Certifying the spin gap of a cuboctahedron in the extended Hubbard model

The 12 sites have one orbital each, and the 24 bonds are 1–2–3, 4–5, 6–7, 8–9–10, 11–12, 1–3, 1–4, 1–5, 2–6, 2–8, 3–9, 3–10, 4–6, 4–7, 5–10, 5–12, 6–8, 7–11, 7–12, 8–11, 9–11 and 10–12. The Hamiltonian is H = −t Σ hᵢⱼ + U Σ nᵢ↑nᵢ↓ + V Σ (nᵢ − 1)(nⱼ − 1), where hᵢⱼ = Σσ (c†ᵢσ cⱼσ + h.c.) hops along a bond. Here t = −1, U = 2 and V = 1 on the bonds, so energies are in units of |t|.

For 10 electrons in this finite lattice model, E(S) is the lowest energy with total spin S. Which spin lies lowest, and by how much?

Bounds are rounded outwards (lower ones down, upper ones up, after a tiny safety margin that can shift even round values). Gaps and percentages come from the rounded numbers.

The one-electron levels are −2 (five times), 0 (three times), 2 (three times) and 4, so 10 free electrons close a shell below a gap of 2.000. The table has the first four of the six possible spins.

S | multiplets | free electrons | E(S) ≤ (Lanczos vector)
0 | 169,884 | −20.00 | −17.781
1 | 283,140 | −18.00 | −15.993
2 | 141,570 | −16.00 | −14.413
3 | 30,030 | −14.00 | −12.685

The trial states suggest Δ = E(1) − E(0) ≈ 1.788, but a positive lower bound on Δ needs a lower bound on E(1) above −17.781. We minimize ⟨H⟩ over moments for which ⟨A†B⟩ is a positive semidefinite matrix, and verify the dual solution in interval arithmetic. The sector enters as ⟨A†Z⟩ = 0 for Z = Σnᵢ − 10 and the total Sᶻ − S and S⁺, which annihilate a multiplet's top state. Moments are averaged over the 48 permutations of the sites that preserve H. Rung 0 draws A and B from 1, cᵢσ, nᵢ, nᵢ↑nᵢ↓, cᵢ↑cᵢ↓ and the spins Sᵢ, and each later rung adds a family, all together with adjoints, spin-rotated images and i ↔ j.

rung | added | moments | seconds | E(0) ≥ | E(1) ≥ | Δ ≥ | Δ ≤
0 | – | 26 and 43 | 0.1 | −21.001 | −19.001 | −1.220 | 5.008
1 | nᵢ↓cᵢ↑ on the 12 sites | 34 and 59 | 0.1 | −21.001 | −19.001 | −1.220 | 5.008
2 | c†c and cc on all 66 pairs (the D, Q and G conditions) | 193 and 446 | 5.5 | −17.991 | −16.384 | 1.397 | 1.998
3 | Sᶻᵢcⱼ↑ + S⁻ᵢcⱼ↓ on the 24 bonds | 231 and 523 | 6.2 | −17.991 | −16.384 | 1.397 | 1.998
4 | nᵢcⱼ↑ on the 24 bonds | 305 and 673 | 7.8 | −17.953 | −16.347 | 1.434 | 1.960
5 | c†ⱼ↓cᵢ↑cᵢ↓ on the 24 bonds | 412 and 887 | 12 | −17.952 | −16.343 | 1.438 | 1.959

Rung 2 is the first to prove Δ > 0, and the last bracket is 29% as wide as the expected gap. For the other spins, rung 2 without the condition on S⁺ gives E(S) ≥ −14.736 for all S ≥ 2. So the ground state is a singlet, and these bounds put every other spin at least 1.438 higher. The differences of each rung's two lower bounds, 2.000, 1.607, 1.607, 1.606 and 1.609 from rung 1 on, are only estimates. At rung 5, a rotation-invariant mixture with only ⟨S²⟩ ≥ 2 has 412 moments and gives E(1) ≥ −17.424, a loss of 1.081. Keeping Sᶻ = 1 but dropping the condition on S⁺ gives −16.344, a loss of 0.001.

Some uncertified moments at rung 5, beside the symmetry-averaged trial states', are:

moment | S = 0, optimum | S = 0, trial | S = 1, optimum | S = 1, trial
⟨Sᶻ₁⟩ | 0.000 | 0.000 | 0.083 | 0.083
⟨h₁₂⟩ | −0.810 | −0.815 | −0.724 | −0.730
electrons per orbital at −2.000 | 1.953 | 1.965 | 1.755 | 1.766
electrons per orbital at 0.000 | 0.064 | 0.046 | 0.380 | 0.369
electrons per orbital at 2.000 | 0.015 | 0.013 | 0.027 | 0.021
electrons per orbital at 4.000 | 0.001 | 0.0003 | 0.003 | 0.003

For other values of V the first rungs give these lower bounds on Δ.

V | E(0) ≤ | E(1) ≤ | difference | rung 1 | rung 2 | rung 3 | rung 4 | rung 5
0 | −16.335 | −14.681 | 1.654 | 0.370 | 1.267 | 1.363 | 1.373 | 1.388
0.25 | −16.621 | −14.926 | 1.695 | −0.030 | 1.320 | 1.372 | 1.408 | 1.422
0.5 | −16.954 | −15.222 | 1.732 | −0.418 | 1.367 | 1.384 | 1.434 | 1.449
2 | −20.351 | −19.070 | 1.281 | −5.583 | −0.450 | −0.449 | −0.308 | −0.298